A particle in a polyomino of 16 squares with three partitions

· A · · · ·
B C D E F G
H I J K L M
· N O P · ·

A to P are unit squares. Walls of zero thickness stand between D and J, between H and I and between J and O. Bound the lowest eigenvalue λ of the continuum −∇² in the lettered region, with ψ = 0 on its walls. Is the five-point finite-difference eigenvalue a bound here?

Bounds are rounded outwards (lower ones down, upper ones up). Gaps and percentages come from the printed bounds.

Enlarging the region lowers λ, so the enclosing 6×4 box gives λ ≥ π²(1/36 + 1/16) ≥ 0.8910. Rounding it into a disc of the same area 16 also lowers it (Faber–Krahn), so λ ≥ 2.4048²π/16 ≥ 1.135. Along a wall-to-wall chord of length ℓ, the kinetic energy is at least π²/ℓ² per unit probability. Summed over the axis-parallel chords through a point, 1/ℓ² is 1/36 + 1/16 = 13/144 in C; 1/25 + 1/16 = 41/400 in I; 1/36 + 1/9 = 5/36 in E; 1/25 + 1/9 = 34/225 in K; 1/16 + 1/9 = 25/144 in N; 1/9 + 1/9 = 2/9 in P; and no less in A, B, D, F, G, H, J, L, M and O. So λ ≥ 13π²/144 ≥ 0.8910.

The inscribed 3×2 rectangle EFGKLM gives λ ≤ 13π²/36 ≤ 3.565. A better trial state mixes the normalized ground states of four rectangles, each extended by zero: u₁ on EFGKLM (3×2, level 3.565), u₂ on BCDEFG (6×1, level 10.15), u₃ on IJKLM (5×1, level 10.27) and u₄ on EKP (1×3, level 10.97). Where they overlap, (∫uᵢuⱼ, ∫∇uᵢ·∇uⱼ) is (0.360, 0.988) for u₁u₂; (0.439, 1.26) for u₁u₃; (0.290, 0.637) for u₁u₄; (0.178, 0.245) for u₂u₄; (0.404, 0.603) for u₃u₄. These are rounded to the safe side, and ψ = 50u₁ + 2u₂ + 2u₃ + 3u₄ has ∫ψ² ≥ 2770.784 and ∫|∇ψ|² ≤ 9743.786, so λ ≤ 3.517.

Hersch's method gives each shared edge its own number p, and adds p∫ψ² over that edge to the energy on one side and −p∫ψ² on the other, which changes nothing in total. Each square then separates into intervals with these Robin coefficients at their ends (∞ at walls), and λ is at least the lowest square's level. The table gives each interval's two coefficients and its ground state, with rounded constants and coordinates measured within the square, and adds up the exact levels, each rounded down.

square | x ends: ground state | y ends: ground state | level ≥
A | (∞, ∞): sin(πx) | (−2.6, ∞): sinh(2.57(1−y)) | 9.86 − 6.61 = 3.25
B | (∞, −1.7): sinh(1.55x) | (2.6, ∞): sin(2.40(1−y)) | −2.42 + 5.74 = 3.32
C | (1.7, 0.4): cos(1.25x − 0.94) | (0.1, 2.6): sin(1.22(1−y) + 0.44) | 1.55 + 1.47 = 3.02
D | (−0.4, −2.5): cosh(2.54x − 0.16) | (∞, ∞): sin(πy) | −6.47 + 9.86 = 3.39
E | (2.5, −0.1): sin(1.07x + 0.41) | (−0.3, ∞): sin(1.35(1−y)) | 1.15 + 1.82 = 2.97
F | (0.1, 0.8): cos(0.863x − 0.12) | (−0.1, ∞): sin(1.50(1−y)) | 0.74 + 2.26 = 3.00
G | (−0.8, ∞): sin(0.759(1−x)) | (0, ∞): cos(πy/2) | 0.57 + 2.46 = 3.03
H | (∞, ∞): sin(πx) | (∞, −2.6): sinh(2.57y) | 9.86 − 6.61 = 3.25
I | (∞, 0.1): sin(1.63x) | (0.7, −0.1): cos(0.663y − 0.81) | 2.66 + 0.43 = 3.09
J | (−0.1, −2.5): cosh(2.53x − 0.039) | (∞, ∞): sin(πy) | −6.43 + 9.86 = 3.43
K | (2.5, 0.2): sin(1.26x + 0.47) | (1.7, 0.3): cos(1.20y − 0.96) | 1.58 + 1.44 = 3.02
L | (−0.2, 0.8): cos(0.604x + 0.32) | (∞, 0.1): sin(1.63y) | 0.36 + 2.66 = 3.02
M | (−0.8, ∞): sin(0.759(1−x)) | (∞, 0): sin(πy/2) | 0.57 + 2.46 = 3.03
N | (∞, −0.1): sin(1.50x) | (∞, −0.7): sin(0.921y) | 2.26 + 0.84 = 3.10
O | (0.1, −2.5): cosh(2.53x + 0.040) | (∞, ∞): sin(πy) | −6.40 + 9.86 = 3.46
P | (2.5, ∞): sin(2.38(1−x)) | (∞, −1.7): sinh(1.55y) | 5.66 − 2.42 = 3.24

Hence λ ≥ 2.97, set by E. Subdividing tightens this. Each row below uses the optimal p on its grid for the lower bound, and Rayleigh–Ritz with piecewise biquadratic functions for the upper one. Graded parts grow as 1:3:5:… from both ends.

parts per side | numbers p | functions | lower | upper | gap/upper | time
1 | 19 | 37 | 3.03 | 3.34 | 9.3% | 9 ms
2 equal | 102 | 203 | 3.10 | 3.29 | 5.8% | 20 ms
4 equal | 460 | 919 | 3.170 | 3.268 | 3.0% | 40 ms
8 equal | 1944 | 3887 | 3.209 | 3.259 | 1.5% | 0.2 s
8 graded | 1944 | 3887 | 3.230 | 3.252 | 0.68% | 0.2 s
16 graded | 7984 | 15967 | 3.2434 | 3.2500 | 0.20% | 0.9 s

The certificate's 2.97 closes 87% of the gap between Faber–Krahn's 1.135 and the upper bound 3.2500.

On a box, the five-point Laplacian always underestimates λ. On this region it gives, in floating point:

spacing | inner points | eigenvalue | verdict
1/2 | 37 | 3.2961 | too high
1/3 | 104 | 3.3208 | too high
1/4 | 203 | 3.3171 | too high
1/6 | 497 | 3.3030 | too high
1/8 | 919 | 3.2924 | too high
1/12 | 2147 | 3.2797 | too high
1/16 | 3887 | 3.2726 | too high
1/24 | 8903 | 3.2651 | too high

So it is not a lower bound here.